Lehmann's and Ritz's bounds from two functions for a quadratic-plus-quartic potential on the line

A particle on the line has H = −d²/dx² + V with V = x⁴/2 + x²/4 (ħ²/2m = 1). E₀ < E₁ < … are its levels among even states. Enclose E₀ and E₁ with 2 × 2 matrices.

Bounds, including those on roots, are rounded outwards (lower ones down, upper ones up). Percentage gaps come from the rounded numbers as printed.

By symmetry all formulas are written for x > 0.

The harmonic potential V₀ = 9x²/4 has levels eₙ = (3/2)(4n + 1). Since
  V − V₀ + 2 = x⁴/2 − 2x² + 2 = (1/2)(x² − 2)² ≥ 0
min–max gives E₂ ≥ 27/2 − 2 = 23/2.

Put K = H − 23/2, and take χ₁ = φ = e^(−3x²/4) and χ₂ = x²φ. Then Kχ₁ = (x⁴/2 − 2x² − 10)φ and Kχ₂ = (x⁶/2 − 2x⁴ − 4x² − 2)φ. Averaging over the normalized φ², ⟨xⁿ⁺²⟩/⟨xⁿ⟩ = (n + 1)/3, so ⟨x²⟩ = 1/3, ⟨x⁴⟩ = 1/3, ⟨x⁶⟩ = 5/9, ⟨x⁸⟩ = 35/27, ⟨x¹⁰⟩ = 35/9 and ⟨x¹²⟩ = 385/27. Then
  A₁₁ = (χ₁, Kχ₁) = ⟨x⁴/2 − 2x² − 10⟩ = 1/6 − 2/3 − 10 = −21/2
  A₁₂ = (χ₁, Kχ₂) = ⟨x⁶/2 − 2x⁴ − 4x² − 2⟩ = 5/18 − 2/3 − 4/3 − 2 = −67/18
  A₂₂ = (χ₂, Kχ₂) = ⟨x⁸/2 − 2x⁶ − 4x⁴ − 2x²⟩ = 35/54 − 10/9 − 4/3 − 2/3 = −133/54
  B₁₁ = (Kχ₁, Kχ₁) = ⟨x⁸/4 − 2x⁶ − 6x⁴ + 40x² + 100⟩ = 35/108 − 10/9 − 2 + 40/3 + 100 = 11939/108
  B₁₂ = (Kχ₁, Kχ₂) = ⟨x¹⁰/4 − 2x⁸ − 3x⁶ + 27x⁴ + 44x² + 20⟩ = 35/36 − 70/27 − 5/3 + 9 + 44/3 + 20 = 4361/108
  B₂₂ = (Kχ₂, Kχ₂) = ⟨x¹²/4 − 2x¹⁰ + 14x⁶ + 24x⁴ + 16x² + 4⟩ = 385/108 − 70/9 + 70/9 + 8 + 16/3 + 4 = 2257/108
and the overlaps are S = [[1, 1/3], [1/3, 1/3]]. A is negative definite, with determinant 1945/162.

Write E = 23/2 − s. Ritz's det(A + sS) = 0 is 36s² − 564s + 1945 = 0, with roots of at least 10.5413 and 5.1253. Lehmann's det(B + sA) = 0 is 70020s² − 1114484s + 3964001 = 0, with roots of at most 10.5512 and 5.3656. The latter is Ritz's method for 1/K on the vectors Kχ, and gives lower bounds on E₀ and E₁, since K has no third negative level.

So 0.9488 ≤ E₀ ≤ 0.9587 and 6.1344 ≤ E₁ ≤ 6.3747, gaps of 0.18% and 4.5% of the numerical spacing. The uncertified numerical values are 0.95157 and 6.30388.